The dipole moment μ_y of nitromethane from energy bounds alone

Nitromethane, CH₃NO₂, has the SMILES C[N+](=O)[O-], whose order numbers its heavy atoms. The conformer taken has these (x, y, z) in Å: C1 (0, −0.01, 0.66), N2 (0, −0.01, −0.84), O3 (−1.09, 0, −1.40), O4 (1.09, 0.01, −1.40), H on C1 (0, 1.04, 0.97), H on C1 (−0.91, −0.51, 1.00), H on C1 (0.91, −0.51, 1.00). Ĥ is the Coulomb Hamiltonian of 24 electrons (8 more are frozen) in 13 orbitals: 5a² 6a² 7a² 8a² 9a² 10a² 11a² 12a² 13a² 14a² 15a² 16a² of Hartree–Fock (RHF) in cc-pVDZ, and the lowest of the 7 virtual combinations closest to the STO-3G space. Its rounded integrals define a finite-basis problem, not the continuum one. Energies are in mEh, with totals counted from E(RHF) = −243.679 Eh. The Fock levels are 5a −1604 (45% on N2), 6a −1399, 7a −1098 (38% on C1), 8a −866, 9a −749 (28% on N2), 10a −731 (44% on N2), 11a −728, 12a −624 (46% on C1), 13a −599 (40% on C1), 14a −488 (49% on O3), 15a −487 (41% on O4), 16a −446 and 17a 146 (46% on N2). Percentages are uncertified weights of orbitals on atoms and, below, of vectors in excitations i → a of the RHF determinant (only the largest are listed).

ψ is the lowest of 91 ¹A states (in C₁), and A is the dipole moment μ_y, Σqy over all charges q, about the centre of nuclear charge (in D). Operators are projected on these states. Enclose ⟨A⟩ in ψ from the concavity of the lowest energy of Ĥ + λA, using a sharp floor under the second level and these trial states, found anew at each λ in fixed orbitals: Ritz vectors in the Hartree–Fock determinant's Krylov spaces. Bounds are rounded outwards. Widths are taken from the printed bounds; other table entries, intermediate steps and diagnostics use unrounded values.

As exceptions, the worked example's bounds on ⟨A⟩, its δ, each λ* and ratios quoted in the text come from the printed numbers. The Ritz bound U is rounded up, and Temple's L down.

Shell by shell, RHF gives 0.060 (frozen electrons) + 2×0.001 (5a) − 2×0.004 (6a) + 2×0.001 (7a) − 2×0.004 (8a) − 2×0.055 (9a) − 2×0.160 (10a) + 2×0.068 (11a) + 2×1.011 (12a) − 2×0.890 (13a) + 2×0.047 (14a) − 2×0.021 (15a) − 2×0.021 (16a) ≈ 0.01. A's spectrum lies between A₋ = −4.5 and A₊ = 6.8. With ψ as a trial state, the lowest ¹A level of Ĥ + λA obeys E₀(λ) ≤ E₀(0) + λ⟨A⟩. So ⟨A⟩ is enclosed by a Ritz bound U ≥ E₀(0) and Temple's L = E − σ²/(β − E) ≤ E₀(±λ), where E and σ are a trial state's mean energy and spread. β is the second level (at λ = 0, 89% 14a → 17a) rounded down, and is proved by an untimed Cholesky factorization after lifting the lowest state. λ is in mEh per D.

Krylov 4 (4 functions) has U = −43.42. At λ = 20, L = −46.133 − 26.208²/(152 + 46.133) ≈ −49.60, so ⟨A⟩ ≥ (−49.60 + 43.42)/20 ≈ −0.31. At λ = −20, L = −46.067 − 25.221²/(154 + 46.067) ≈ −49.25, so ⟨A⟩ ≤ (−43.42 + 49.25)/20 ≈ 0.30.
λ | E | σ | β | L | ⟨A⟩
−100 | −110.45 | 38.2 | 125 | −116.64 | ≤ 0.74
−50 | −60.20 | 27.3 | 149 | −63.77 | ≤ 0.41
−20 | −46.07 | 25.2 | 154 | −49.25 | ≤ 0.30
−10 | −44.07 | 25.1 | 155 | −47.25 | ≤ 0.39
−5 | −43.58 | 25.2 | 155 | −46.78 | ≤ 0.68
0 | −43.43 | 25.3 | 155 | −46.66 | –
5 | −43.61 | 25.5 | 154 | −46.89 | ≥ −0.70
10 | −44.12 | 25.7 | 154 | −47.45 | ≥ −0.41
20 | −46.13 | 26.2 | 152 | −49.60 | ≥ −0.31
50 | −59.88 | 29.0 | 143 | −64.03 | ≥ −0.42
100 | −106.52 | 36.6 | 116 | −112.53 | ≥ −0.70

Summed over excited states, the uncertified curvature −E₀″(0) is χ = 2×0.557²/448 (45% 9a → 17a) + 2×0.380²/589 (52% 13a → 17a) + 2×1.63²/653 (49% 8a → 17a) + 2×0.873²/754 (16% 8a → 17a) + … ≈ 0.0135. If the uncertainty δ = U − L(0) = 3.24 and χ stayed constant, ±λ would give a width of 2δ/λ + χλ, which is least, 0.59, at λ* = √(6.48/0.0135) ≈ 22. Of the actual 0.61, rounding aside, about 46% comes from the errors of L, 45% from curvature and the rest from the error of U.

For each trial space, trying round λ in a range set by λ*, the excitation gap and A's spread, and with the width in units of 0.0114, the distance from RHF's 0.0080 to the uncertified true −0.0034:
trial | dimension | ms each | δ | λ* | best λ tried | lower | upper | width
RHF | 1 | <0.1 | 290 | 210 | 50, −100 | A₋ | A₊ | 990
Krylov 2 | 2 | 0.2 | 55 | 90 | ±50 | −2.0 | 1.9 | 340
Krylov 4 | 4 | 0.3 | 3.2 | 22 | ±20 | −0.31 | 0.30 | 54
Krylov 6 | 6 | 0.4 | 0.027 | 2.0 | ±2 | −0.031 | 0.025 | 4.9
Krylov 8 | 8 | 0.5 | 0.00061 | 0.30 | ±0.2 | −0.0079 | 0.0011 | 0.79

From Krylov 4 to Krylov 8, δ shrinks 5200-fold and the width 68-fold. The RHF value, 0.00801, is first excluded by Krylov 8, and that proves that correlation in this space lowers ⟨A⟩ by 0.0069 to 0.0160 D. The sign of ⟨A⟩ is left open. Of the uncertified shift, −0.0114, changes of occupation (chiefly 10a −0.016, 13a −0.006, 16a −0.074 and 17a +0.098) supply 0.0043. The other −0.0157 is off-diagonal, A_pq times the density matrix, with its largest terms from 13a–17a (2×0.266×(−0.0523) ≈ −0.028), 10a–17a (2×0.187×0.0539 ≈ 0.020) and 10a–13a (2×0.374×(−0.00949) ≈ −0.0071).

Varying C1–N2 (moving its two sides rigidly), with new orbitals but λ kept near its best value above, Krylov 8 gives:
C1–N2 | RHF value | β − U | δ | λ | lower | upper
1.30 Å | 0.033 | 195 | 0.0017 | ±0.5 | −0.009 | 0.006
1.50 Å | 0.008 | 199 | 0.00061 | ±0.2 | −0.0079 | 0.0011
1.80 Å | −0.0001 | 204 | 0.00024 | ±0.2 | 0.0000 | 0.0051
2.00 Å | −0.001 | 292 | 0.0048 | ±2 | −0.0050 | 0.0011
2.40 Å | −0.002 | 191 | 0.048 | ±2 | −0.021 | 0.029